Temple's inequality for the quantum Fredrickson–Andersen model on the complete graph of five sites

The bonds ⟨ij⟩ are 1–2, 1–3, 1–4, 1–5, 2–3, 2–4, 2–5, 3–4, 3–5, 4–5. Each site is 0 or 1 (excited, at energy δ), and at least one is excited. A site flips with amplitude −g times its number of excited neighbours. Enclose the lowest eigenvalue E₀ for
  (a) g = 2; δ = 3
  (b) g = 1; δ = 6
  (c) g = 3; δ = 4

Bounds on energies and overlaps are rounded outwards (lower ones down, upper ones up). Percentages come from the rounded numbers as printed.

(a) No off-diagonal element is positive, so by Perron–Frobenius some ground state is nonnegative and has every symmetry. Up to the site permutations (1 2 3 4 5) and (1 2), the amplitudes (with their weights) are ψ₁ on 10000 (5), ψ₂ on 11000 (10), ψ₃ on 11100 (10), ψ₄ on 11110 (5), ψ₅ on 11111 (1). The weight w counts the configurations that share an amplitude. H is symmetric for the squared norm Σ wψ², and ⟨H⟩ = Σ wψ(Hψ)/Σ wψ². On the amplitudes, H acts as
  (Hψ)₁ = 3ψ₁ − 8ψ₂
  (Hψ)₂ = −4ψ₁ + 6ψ₂ − 12ψ₃
  (Hψ)₃ = −12ψ₂ + 9ψ₃ − 12ψ₄
  (Hψ)₄ = −24ψ₃ + 12ψ₄ − 8ψ₅
  (Hψ)₅ = −40ψ₄ + 15ψ₅

Delete row and column 3. What is left maps (1, 1, 1, 2) to (−5, 2, −4, −10), so none of its levels is below the smallest entry-by-entry ratio of the second vector to the first (Barta). By interlacing, the second level of these equations is at least β = −5. Then ⟨(H − E₀)(H − β)⟩ ≥ 0 gives E₀ ≥ ⟨H⟩ − σ²/(β − ⟨H⟩), for a state of variance σ² with ⟨H⟩ < β (Temple), while E₀ ≤ ⟨H⟩.

ψ = (0, 1, 2, 3, 4) has Hψ = (−8, −18, −30, −44, −60), and
  ⟨ψ|ψ⟩ = 10 + 40 + 45 + 16 = 111
  ⟨ψ|Hψ⟩ = −180 − 600 − 660 − 240 = −1680
  ⟨Hψ|Hψ⟩ = 320 + 3240 + 9000 + 9680 + 3600 = 25840
So ⟨H⟩ = −1680/111 = −560/37 ≤ −15.1351 and σ² = 25840/111 − (1680/111)² ≈ 3.7205. In terms of the three sums, Temple's bound is (β⟨ψ|Hψ⟩ − ⟨Hψ|Hψ⟩)/(β⟨ψ|ψ⟩ − ⟨ψ|Hψ⟩), so E₀ ≥ [−5·(−1680) − 25840]/[−5·111 + 1680] = −3488/225 ≥ −15.5023.

ψ = (2, 5, 8, 11, 14) has Hψ = (−34, −74, −120, −172, −230), and
  ⟨ψ|ψ⟩ = 20 + 250 + 640 + 605 + 196 = 1711
  ⟨ψ|Hψ⟩ = −340 − 3700 − 9600 − 9460 − 3220 = −26320
  ⟨Hψ|Hψ⟩ = 5780 + 54760 + 144000 + 147920 + 52900 = 405360
So ⟨H⟩ = −26320/1711 ≤ −15.3828 and σ² = 405360/1711 − (26320/1711)² ≈ 0.2830. Then E₀ ≥ [−5·(−26320) − 405360]/[−5·1711 + 26320] ≥ −15.4101. This state's squared overlap with the ground state is at least (β − ⟨H⟩)/(β − E₀) (Eckart), and so by the lower bound at least 0.997.

Hence −15.4101 ≤ E₀ ≤ −15.3828, a gap of 0.15% of the trial energy's depth below the best unsymmetrized configuration (at 3). Numerically (uncertified) E₀ ≈ −15.3972, so the upper bound has 53% of the slack.

(b) Now
  (Hψ)₁ = 6ψ₁ − 4ψ₂
  (Hψ)₂ = −2ψ₁ + 12ψ₂ − 6ψ₃
  (Hψ)₃ = −6ψ₂ + 18ψ₃ − 6ψ₄
  (Hψ)₄ = −12ψ₃ + 24ψ₄ − 4ψ₅
  (Hψ)₅ = −20ψ₄ + 30ψ₅

Delete row and column 2. What is left maps (1, 1, 1, 1) to (6, 12, 8, 10), so β = 6.

ψ = (4, 2, 1, 1, 1) has Hψ = (16, 10, 0, 8, 10), and
  ⟨ψ|ψ⟩ = 80 + 40 + 10 + 5 + 1 = 136
  ⟨ψ|Hψ⟩ = 320 + 200 + 40 + 10 = 570
  ⟨Hψ|Hψ⟩ = 1280 + 1000 + 320 + 100 = 2700
So ⟨H⟩ = 570/136 = 285/68 ≤ 4.1912 and σ² = 2700/136 − (570/136)² ≈ 2.2870. Then E₀ ≥ [6·570 − 2700]/[6·136 − 570] = 120/41 ≥ 2.9268.

ψ = (13, 6, 4, 3, 2) has Hψ = (54, 22, 18, 16, 0), and
  ⟨ψ|ψ⟩ = 845 + 360 + 160 + 45 + 4 = 1414
  ⟨ψ|Hψ⟩ = 3510 + 1320 + 720 + 240 = 5790
  ⟨Hψ|Hψ⟩ = 14580 + 4840 + 3240 + 1280 = 23940
So ⟨H⟩ = 5790/1414 = 2895/707 ≤ 4.0948 and σ² = 23940/1414 − (5790/1414)² ≈ 0.1636. Then E₀ ≥ [6·5790 − 23940]/[6·1414 − 5790] = 1800/449 ≥ 4.0089. This state's squared overlap with the ground state is at least 0.956.

Hence 4.0089 ≤ E₀ ≤ 4.0948, a gap of 4.5% of the trial energy's depth below the best unsymmetrized configuration (at 6). Numerically E₀ ≈ 4.0854, so the lower bound has 89% of the slack.

(c) Now
  (Hψ)₁ = 4ψ₁ − 12ψ₂
  (Hψ)₂ = −6ψ₁ + 8ψ₂ − 18ψ₃
  (Hψ)₃ = −18ψ₂ + 12ψ₃ − 18ψ₄
  (Hψ)₄ = −36ψ₃ + 16ψ₄ − 12ψ₅
  (Hψ)₅ = −60ψ₄ + 20ψ₅

Delete row and column 3. What is left maps (1, 1, 1, 2) to (−8, 2, −8, −20), so β = −10.

ψ = (0, 1, 2, 3, 4) has Hψ = (−12, −28, −48, −72, −100), and
  ⟨ψ|ψ⟩ = 10 + 40 + 45 + 16 = 111
  ⟨ψ|Hψ⟩ = −280 − 960 − 1080 − 400 = −2720
  ⟨Hψ|Hψ⟩ = 720 + 7840 + 23040 + 25920 + 10000 = 67520
So ⟨H⟩ = −2720/111 ≤ −24.5045 and σ² = 67520/111 − (2720/111)² ≈ 7.8175. Then E₀ ≥ [−10·(−2720) − 67520]/[−10·111 + 2720] = −576/23 ≥ −25.0435.

ψ = (2, 5, 8, 12, 16) has Hψ = (−52, −116, −210, −288, −400), and
  ⟨ψ|ψ⟩ = 20 + 250 + 640 + 720 + 256 = 1886
  ⟨ψ|Hψ⟩ = −520 − 5800 − 16800 − 17280 − 6400 = −46800
  ⟨Hψ|Hψ⟩ = 13520 + 134560 + 441000 + 414720 + 160000 = 1163800
So ⟨H⟩ = −46800/1886 ≤ −24.8144 and σ² = 1163800/1886 − (46800/1886)² ≈ 1.3176. Then E₀ ≥ [−10·(−46800) − 1163800]/[−10·1886 + 46800] ≥ −24.9034. This state's squared overlap with the ground state is at least 0.994.

Hence −24.9034 ≤ E₀ ≤ −24.8144, a gap of 0.31% of the trial energy's depth below the best unsymmetrized configuration (at 4). Numerically E₀ ≈ −24.8346, so the lower bound has 77% of the slack.